Ising model on the ABC-stacked triangular lattice, with J₁, J₂, J₃, W and h

The infinite ABC-stacked triangular lattice consists of the integer points (x, y, z) with x − y ≡ z mod 3, with metric R² = x² + xy + y² + 4z². Each site has a spin σ = ±1, and H = Σ J σᵢσⱼ + Σ W σᵢσⱼσₖ − Σ h σᵢ, counting each pair once, with couplings labelled by symmetry class. W acts on every image of the equilateral triangle (2,−1,0), (0,0,0), (1,1,0) (2 per site).

class | R² | example | pairs per site
1 | 3 | (0,0,0) to (1,1,0) | 3
2 | 5 | (0,0,0) to (1,0,1) | 3
3 | 8 | (0,0,0) to (0,2,1) | 3

Bound the ground-state energy per site, E₀, for (J₁, J₂, J₃, W, h) = (8, 5, 1, 1, 4), (12, 7, 1, 6, 121) and (4, −3, 1, 1, 23).

With spatial averages M = ⟨σ⟩, C = ⟨σᵢσⱼ⟩ and T = ⟨σᵢσⱼσₖ⟩, the energy per site is E = 3J₁C₁ + 3J₂C₂ + 3J₃C₃ + 2WT − hM. An inequality that holds in every state of a small cluster can be averaged over all the cluster's symmetry images. That makes it a linear constraint on these moments in any configuration, periodic or not. Below, a, b, c, … are the values on a cluster's sites, in order, and brackets give the classes of their pairs. Each step adds a constraint that the last optimum violates, and minimizes E again. The steps were picked from a wider search, with the final certificate known.

For (8, 5, 1, 1, 4), E = −4M + 24C₁ + 15C₂ + 3C₃ + 2T. Term by term, E ≥ −48 at the moments (M, C₁, C₂, C₃, T) = (1, −1, −1, −1, −1).
On the pair a (0,0,0), b (1,1,0) [in class 1], L₁ = ⟨(1−a)(1−b)⟩ = 1 − 2M + C₁ ≥ 0. It was −2 at the last optimum; now linear programming gives E ≥ −44 at (0, −1, −1, −1, −1).
On the triangle a (0,0,0), b (1,1,0), c (1,0,1) [ab in class 1; ac, bc in 2], ⟨(a+b+c)²⟩ = 3 + 2C₁ + 4C₂ ≥ 1, as the sum is odd, so L₂ = 1 + C₁ + 2C₂ ≥ 0. It was −2; now E ≥ −29 at (0, −1, 0, −1, −1).
On (2,−1,0), (0,0,0), (1,1,0) [all pairs in class 1], (a+b+c)² ≥ 1 gives L₃ = 1 + 3C₁ ≥ 0. It was −2; now E ≥ −58/3 at (1/3, −1/3, −1/3, −1, −1).
On (0,0,0), (1,1,0), (0,2,1) [ab in 1; bc in 2; ac in 3], (a+b+c)² ≥ 1 gives L₄ = 1 + C₁ + C₂ + C₃ ≥ 0. It was −2/3; now E ≥ −52/3 at (1/3, −1/3, −1/3, −1/3, −1).
On the tetrahedron a (2,−1,0), b (0,0,0), c (1,1,0), d (1,0,1) [ab, ac, bc in 1; ad, bd, cd in 2], ⟨(a+b+c+d−1)²⟩ = 5 − 8M + 6C₁ + 6C₂ ≥ 1, so L₅ = 2 − 4M + 3C₁ + 3C₂ ≥ 0. It was −4/3; now E ≥ −16 at (0, −1/3, −1/3, −1/3, −1).
On (2,−1,0), (0,0,0), (1,1,0) [all pairs in class 1; abc in T], L₆ = ⟨(1+a)(1+b)(1+c)⟩ = 1 + 3M + 3C₁ + T ≥ 0. It was −1; now E ≥ −14 at (0, −1/3, −1/3, −1/3, 0).
On a (0,0,0), b (1,1,0), c (−1,2,0), d (1,0,1), e (0,2,1) [ab, ac, bc, de in 1; ad, bd, be, ce in 2; ae, cd in 3], ⟨(a+b+c+d+e)²⟩ = 5 + 8C₁ + 8C₂ + 4C₃ ≥ 1, so L₇ = 1 + 2C₁ + 2C₂ + C₃ ≥ 0. It was −2/3; now E ≥ −12 at (0, −1/3, −1/3, 1/3, 0).
The certificate is E + 12 = (3/4)L₂ + (5/4)L₃ + (5/2)L₅ + 2L₆ + 3L₇, in which no term is negative. From above, a search of periodic cells suggests σ = −1 only where y + 2z ≡ 0, 1 mod 4 (4-site cell). Per cell 8 of 12, 8 of 12 and 4 of 12 pairs are antiparallel, which matches the optimum, so E₀ = −12.
Relative to the ordering energy (a uniformly random configuration’s energy minus this one’s), 12, the gap went 300%, 267%, 142%, 61%, 44%, 33%, 17%, 0, and dropping one constraint reopens it to 4.2% (L₂), 9.3% (L₃), 28% (L₅), 17% (L₆) or 17% (L₇). For general couplings the multipliers are (12J₂ − 24J₃ − 18W − 3h)/8 on L₂, (8J₁ − 4J₂ − 8J₃ − 22W − h)/8 on L₃, (6W + h)/4 on L₅, 2W on L₆ and 3J₃ on L₇. Varying h alone, the proof holds for −6 ≤ h ≤ 6.

For (12, 7, 1, 6, 121), E = −121M + 36C₁ + 21C₂ + 3C₃ + 12T. With L₁ to L₇, E ≥ −107 at (1, 1, −1/3, −1, −1).
On (0,0,0), (1,0,1) [in class 2], L₈ = ⟨(1−a)(1−b)⟩ = 1 − 2M + C₂ ≥ 0. It was −4/3; now E ≥ −79 at (1, 1, 1, −1, −1).
On (0,0,0), (0,2,1) [in class 3], L₉ = ⟨(1−a)(1−b)⟩ = 1 − 2M + C₃ ≥ 0. It was −2; now E ≥ −73 at (1, 1, 1, 1, −1).
On (2,−1,0), (0,0,0), (1,1,0), add these lines, whose means follow the arrows:
  −(a + b + c) → −3M
  −(ab + ac + bc) → −3C₁
  3abc → 3T
Over 2³ states the least sum is −3, so L₁₀ = 1 − M − C₁ + T ≥ 0. It was −2; now E ≥ −133/2 at (1/2, 0, 0, 0, −1/2).
On the sites of L₇, ⟨(a+b+c+d+e−2)²⟩ = 9 − 20M + 8C₁ + 8C₂ + 4C₃ ≥ 1, so L₁₁ = 2 − 5M + 2C₁ + 2C₂ + C₃ ≥ 0. It was −1/2; now E ≥ −65 at (1/2, 0, 0, 1/2, −1/2).
On the octahedron a (0,0,0), b (1,1,0), c (−1,2,0), d (1,0,1), e (−1,1,1), f (0,2,1) [ab, ac, bc, de, df, ef in 1; ad, ae, bd, bf, ce, cf in 2; af, be, cd in 3], ⟨(a+b+c+d+e+f−3)²⟩ = 15 − 36M + 12C₁ + 12C₂ + 6C₃ ≥ 1, so L₁₂ = 7 − 18M + 6C₁ + 6C₂ + 3C₃ ≥ 0. It was −1/2; now E ≥ −129/2 at (1/2, 0, 0, 2/3, −1/2).
The certificate is E + 129/2 = (267/8)L₁ + (23/8)L₅ + (51/8)L₈ + 12L₁₀ + L₁₂. Take σ = −1 only where y + 2z ≡ 0 mod 4 (4-site cell). Per cell 6 of 12, 6 of 12 and 2 of 12 pairs are antiparallel, which matches the optimum, so E₀ = −129/2.
Relative to the ordering energy, 129/2, the gap went 66%, 22%, 13%, 3.1%, 0.78%, 0, and dropping one constraint reopens it to 38% (L₁), 5.9% (L₅), 2.6% (L₈), 13% (L₁₀) or 0.78% (L₁₂). The simpler choice of σ = −1 only where y ≡ 0 mod 3 (3-site cell) has moments (1/3, −1/3, 1/9, 1/9, −1), so the certificate's nonzero term is L₈ = 4/9, and it lies (51/8)·(4/9) = 17/6 above the lower bound.

For (4, −3, 1, 1, 23), E = −23M + 12C₁ − 9C₂ + 3C₃ + 2T. With L₁ to L₁₂, E ≥ −71/3 at (1/3, −1/3, 1, −1/3, −1).
On the sites of L₂, (a+b−c)² ≥ 1 gives L₁₃ = 1 + C₁ − 2C₂ ≥ 0. It was −4/3; now E ≥ −53/3 at (1/3, −1/3, 1/3, −1/3, −1).
On the sites of L₅, ⟨(a+b+c−d−1)²⟩ = 5 − 4M + 6C₁ − 6C₂ ≥ 1, so L₁₄ = 2 − 2M + 3C₁ − 3C₂ ≥ 0. It was −2/3; now E ≥ −31/2 at (1/2, 0, 1/3, 0, −1/2).
The certificate is E + 31/2 = (7/2)L₁ + (21/8)L₉ + 2L₁₀ + (1/8)L₁₂ + (13/4)L₁₄. Take σ = −1 only at (0,0,0), with periods (1,0,1), (3,−2,−1), (1,2,−1) (4-site cell). Per cell 6 of 12, 4 of 12 and 6 of 12 pairs are antiparallel, which matches the optimum, so E₀ = −31/2.
Relative to the ordering energy, 31/2, the gap went 53%, 14%, 0, and dropping one constraint reopens it to 3.8% (L₁), 23% (L₉), 23% (L₁₀), 0.29% (L₁₂) or 14% (L₁₄). For general couplings the multipliers are (3h − 12J₁ − 6J₂ − 18J₃ − 14W)/2 on L₁, (6J₃ + 3h − 18J₁ − 12J₂ − 18W)/8 on L₉, 2W on L₁₀, (6J₁ + 4J₂ + 6J₃ + 6W − h)/8 on L₁₂ and (6J₁ + 6J₃ + 6W − h)/4 on L₁₄. Varying h alone, the proof holds for 62/3 ≤ h ≤ 24. Above 24 the structure is beaten by σ = +1 everywhere, with moments (1, 1, 1, 1, 1).

The searches whose results were kept took 1 s.